Lattice gas on the bcc lattice, with a hard core, V₄, V₅ and V₆

The infinite bcc lattice consists of the integer points (x, y, z) with all three coordinates even or all odd, with metric R² = x² + y² + z². Each site has an occupation n = 0 or 1, and H = Σ V nᵢnⱼ, counting each pair once, with couplings labelled by symmetry class. No two particles may form a pair of class 1, 2 or 3.

class | R² | example | pairs per site
1 | 3 | (0,0,0) to (1,1,1) | 4
2 | 4 | (0,0,0) to (2,0,0) | 3
3 | 8 | (0,0,0) to (2,2,0) | 6
4 | 11 | (0,0,0) to (3,1,1) | 12
5 | 12 | (0,0,0) to (2,2,2) | 4
6 | 16 | (0,0,0) to (4,0,0) | 3

Bound the least energy per site E₀ at each density θ from 0 to close packing, for (V₄, V₅, V₆) = (−20, 5, −8), (8, 8, 7), (4, 1, 1), (8, 8, −7), (5, 1, −1) and (5, −4, 3).

With spatial averages θ = ⟨n⟩ and P = ⟨nᵢnⱼ⟩, the energy per site is E = 12V₄P₄ + 4V₅P₅ + 3V₆P₆. An inequality that holds in every state of a small cluster can be averaged over all the cluster's symmetry images. That makes it a linear constraint on these moments in any configuration, periodic or not. Below, a, b, c, … are the values on a cluster's sites, in order, and brackets give the classes of their pairs. Coexisting domains of two structures attain the chord between their points (θ, E). Kanamori's method proves a chord to be E₀ by writing E minus the chord as a sum of nonnegative terms.

For (−20, 5, −8), E = −240P₄ + 20P₅ − 24P₆. A search of periodic cells suggests these structures, with moments (θ, P₄, P₅, P₆):
I: the empty lattice; (0, 0, 0, 0); E = 0
II: particles only where 4x − y + 2z ≡ 0 mod 9 (9-site cell, space group R-3); (1/9, 1/36, 0, 0); E = −20/3
III: particles only where 2x − y + 5z ≡ 0 mod 16 (8-site cell, space group C2/m); (1/8, 1/32, 1/32, 0); E = −55/8

On the 7-site cluster a (1,1,−1), b (0,0,0), c (2,0,0), d (0,2,0), e (2,2,0), f (1,1,1), g (1,1,3) [ab, ac, ad, ae, af, bc, bd, be, bf, cd, ce, cf, de, df, ef, fg excluded; bg, cg, dg, eg in class 4; ag in 6], the integer N = a+b+c+d+e+f−g has ⟨N⟩ = 5θ and ⟨N²⟩ = 7θ − 8P₄ − 2P₆, so N(N−1) ≥ 0 gives L₁ = θ − 4P₄ − P₆ ≥ 0.
Chord I–II is exact, as E + 60θ = 60L₁ + 20P₅ + 36P₆ ≥ 0.
On the 9-site cluster a (0,0,0), b (2,0,0), c (0,2,0), d (2,2,0), e (1,1,1), f (0,0,2), g (2,0,2), k (0,2,2), l (2,2,2) [ab, ac, ad, ae, af, ag, ak, bc, bd, be, bf, bg, bl, cd, ce, cf, ck, cl, de, dg, dk, dl, ef, eg, ek, el, fg, fk, fl, gk, gl, kl excluded; al, bk, cg, df in 5], N = a+b+c+d+e+f+g+k+l has ⟨N⟩ = 9θ and ⟨N²⟩ = 9θ + 8P₅, so (N−1)(N−2) ≥ 0 gives L₂ = 1 − 9θ + 4P₅ ≥ 0.
Chord II–III is exact, as E − (−15θ − 5) = 60L₁ + 5L₂ + 36P₆ ≥ 0.
On a (0,−2,0), b (−2,0,0), c (0,0,0), d (2,0,0), e (0,2,0), f (−1,−1,1), g (1,−1,1), k (−1,1,1), l (1,1,1), m (0,0,2) [ab, ac, ad, af, ag, am, bc, be, bf, bk, bm, cd, ce, cf, cg, ck, cl, cm, de, dg, dl, dm, ek, el, em, fg, fk, fl, fm, gk, gl, gm, kl, km, lm excluded; ak, al, bg, bl, df, dk, ef, eg in 4; ae, bd in 6], N = a+b+c+d+e+f+g+k+l+m has ⟨N⟩ = 10θ and ⟨N²⟩ = 10θ + 16P₄ + 4P₆, so (N−1)(N−2) ≥ 0 gives L₃ = 1 − 10θ + 8P₄ + 2P₆ ≥ 0.
Also 1/8 − θ = (1/4)L₁ + (1/8)L₃, so III is close-packed.

So at chemical potential μ the ground state has θ = 1/9 for −60 < μ < −15. A linear program at fixed θ also bounds E₀, starting from the range that the one-site moment leaves each term alone (Fréchet's inequalities). The table gives its bound at the θ of II and III as larger clusters are admitted, and the worst gap there, relative to |E| = 55/8 of III.

θ | 1/9 | 1/8 | gap
each term alone (Fréchet) | −88/3 | −33 | 380%
plus L on ≤ 7 sites | −20/3 | −15/2 | 9.1%
plus L on ≤ 9 sites | −20/3 | −55/8 | 0
plus L on ≤ 10 sites | −20/3 | −55/8 | 0

For (8, 8, 7), E = 96P₄ + 32P₅ + 21P₆. The candidates are:
I: θ = 0, E = 0
IV: particles only where 6x + 5y + 3z ≡ 0 mod 15 (15-site cell, space group I4/m); (1/15, 0, 0, 0); E = 0
II: θ = 1/9, E = 8/3
III: θ = 1/8, E = 4

Chord I–IV is exact, as E = 96P₄ + 32P₅ + 21P₆ ≥ 0.
On a (1,1,−1), b (0,0,0), c (2,0,0), d (0,2,0), e (2,2,0), f (1,−1,1), g (−1,1,1), k (1,1,1), l (3,1,1), m (1,3,1), o (0,0,2), p (2,0,2), r (0,2,2), s (2,2,2), t (1,1,3) [74 pairs excluded; ao, ap, ar, as, bl, bm, bt, cg, cm, ct, df, dl, dt, ef, eg, et, fr, fs, gp, gs, lo, lr, mo, mp in 4; bs, cr, dp, eo in 5; at, fm, gl in 6], N = a+b+c+d+e+f+g+k+l+m+o+p+r+s+t has ⟨N⟩ = 15θ and ⟨N²⟩ = 15θ + 48P₄ + 8P₅ + 6P₆, so (N−1)(N−2) ≥ 0 gives L₄ = 1 − 15θ + 24P₄ + 4P₅ + 3P₆ ≥ 0.
Chord IV–II is exact, as E − (60θ − 4) = 4L₄ + 16P₅ + 9P₆ ≥ 0.
Chord II–III is exact, as E − (96θ − 8) = 4L₂ + 4L₄ + 9P₆ ≥ 0.
So θ = 1/15 for 0 < μ < 60 and θ = 1/9 for 60 < μ < 96. At θ = 1/8 the linear program's bound, with Fréchet's inequalities always kept, drops from 4 to 29/8 without L₄. No other single L matters there.

For (4, 1, 1), E = 48P₄ + 4P₅ + 3P₆. The candidates are:
I: θ = 0, E = 0
IV: θ = 1/15, E = 0
V: particles only at (0,0,0), with periods (2,2,2), (2,−2,2), (−2,2,2) (8-site cell, space group Im-3m); (1/8, 0, 1/8, 1/8); E = 7/8

Chord I–IV is exact, as E = 48P₄ + 4P₅ + 3P₆ ≥ 0.
Chord IV–V is exact, as E − (15θ − 1) = L₄ + 24P₄ ≥ 0.
So θ = 1/15 for 0 < μ < 15. At θ = 1/8 the linear program's bound drops from 7/8 to 1/2 without L₄. No other single L matters there.

For (8, 8, −7), E = 96P₄ + 32P₅ − 21P₆. The candidates are:
I: θ = 0, E = 0
VI: particles only at (0,0,0), with periods (4,0,0), (0,4,0), (0,0,4) (16-site cell, space group Pm-3m); (1/16, 0, 0, 1/16); E = −21/16
VII: particles only at (0,0,0), with periods (1,1,3), (4,0,0), (0,4,0) (12-site cell, space group C2/m); (1/12, 1/144, 0, 1/18); E = −1/2
V: θ = 1/8, E = 11/8

Chord I–VI is exact, as E + 21θ = 21L₁ + 180P₄ + 32P₅ ≥ 0.
On a (−1,−1,−1), b (1,−1,−1), c (3,−1,−1), d (−1,1,−1), e (1,1,−1), f (3,1,−1), g (0,−2,0), k (2,−2,0), l (0,0,0), m (2,0,0), o (0,2,0), p (2,2,0), r (−1,−1,1), s (1,−1,1), t (3,−1,1), u (−1,1,1), v (1,1,1), w (3,1,1), β (0,−2,2), γ (2,−2,2), ζ (0,0,2), η (2,0,2), κ (0,2,2), ξ (2,2,2), add these lines, whose means follow the arrows:
  −(g + k + o + p + r + t + u + w) − 2(b + e + l + m + s + v + ζ + η) → −24θ
  2(aβ + aζ + bβ + bγ + bζ + bη + cγ + cη + dζ + dκ + eζ + eη + eκ + eξ + fη + fξ) + ao + bo + bp + cp + dg + eg + ek + fk + gt + gu + gv + kr + kv + kw + lt + lw + mr + mu + or + os + ow + ps + pt + pu + rγ + rη + tβ + tζ + uη + uξ + wζ + wκ → 64P₄
  av + bu + bw + cv + ds + er + et + fs + gη + kζ + lγ + lξ + mβ + mκ + oη + pζ → 16P₅
  −2(ac + df + βκ + γξ) → −8P₆
Over 563 allowed states the least sum is −2, so L₅ = 1 − 12θ + 32P₄ + 8P₅ − 4P₆ ≥ 0.
Chord VI–VII is exact, as E − (39θ − 15/4) = 6L₁ + (15/4)L₅ + 2P₅ ≥ 0.
On a (−1,−1,−1), b (1,−1,−1), c (−1,1,−1), d (1,1,−1), e (−2,0,0), f (0,0,0), g (2,0,0), k (−2,2,0), l (0,2,0), m (2,2,0), o (−1,−1,1), p (1,−1,1), r (−1,1,1), s (1,1,1), t (−2,0,2), u (0,0,2), v (2,0,2), w (0,2,2), add:
  k + m + t + v − 2(e + g) − 4(a + b + c + d + f + l + o + p + r + s + u + w) → −48θ
  5(ak + at + bm + bv + ct + dv + ko + mp) + 4(al + au + bl + bu + cu + cw + du + dw + lo + lp + ow + pw) + 2(ag + be + cg + de + ep + es + go + gr) − (cm + dk + ks + mr + ov + pt + rv + st) → 96P₄
  4(as + br + cp + do) + 2(ew + gw + ku + lt + lv + mu) → 28P₅
  −6(km + tv) → −12P₆
  4(aw + bw) − (am + av + bk + bt + cv + dt + kp + mo) → 0, in a further class 7, with R² = 19
Over 145 allowed states the least sum is −4, so L₆ = 1 − 12θ + 24P₄ + 7P₅ − 3P₆ ≥ 0.
Chord VII–V is exact, as E − (45θ − 17/4) = 6L₁ + (9/4)L₅ + 2L₆ ≥ 0.
So θ = 1/16 for −21 < μ < 39 and θ = 1/12 for 39 < μ < 45. At θ = 1/8 the linear program's bound drops from 11/8 to 1 without L₁. No other single L matters there.

For (5, 1, −1), E = 60P₄ + 4P₅ − 3P₆. The candidates are:
I: θ = 0, E = 0
VI: θ = 1/16, E = −3/16
V: θ = 1/8, E = 1/8

Chord I–VI is exact, as E + 3θ = 3L₁ + 72P₄ + 4P₅ ≥ 0.
Chord VI–V is exact, as E − (5θ − 1/2) = L₁ + (1/2)L₅ + 48P₄ ≥ 0.
So θ = 1/16 for −3 < μ < 5.

For (5, −4, 3), E = 60P₄ − 16P₅ + 9P₆. The candidates are:
I: θ = 0, E = 0
VIII: particles only at (0,0,0), (2,2,2), with periods (4,4,0), (4,0,4), (0,4,4) (32-site cell, space group Fd-3m); (1/16, 0, 1/32, 0); E = −1/2
V: θ = 1/8, E = −7/8

On (−2,0,0), (2,0,0), (0,2,2) [ac, bc in 5; ab in 6], (a+b−c)(a+b−c−1) ≥ 0 gives L₇ = θ − 2P₅ + P₆ ≥ 0.
Chord I–VIII is exact, as E + 8θ = 8L₇ + 60P₄ + P₆ ≥ 0.
On a cluster of 26 sites, optimized weights (not listed), checked on all 1,079 allowed states, give L₈ = 1 − 12θ + 30P₄ − 4P₅ + 8P₆ ≥ 0.
Chord VIII–V is not proved: E − (−6θ − 1/7) = (54/7)L₇ + (1/7)L₈ + (390/7)P₄ + (1/7)P₆ ≥ 0 falls 1/56 short, at moments (1/14, 0, 1/28, 0) for which no structure was found.

The searches whose results were kept took 0.5 s, with candidate clusters and inequalities already listed.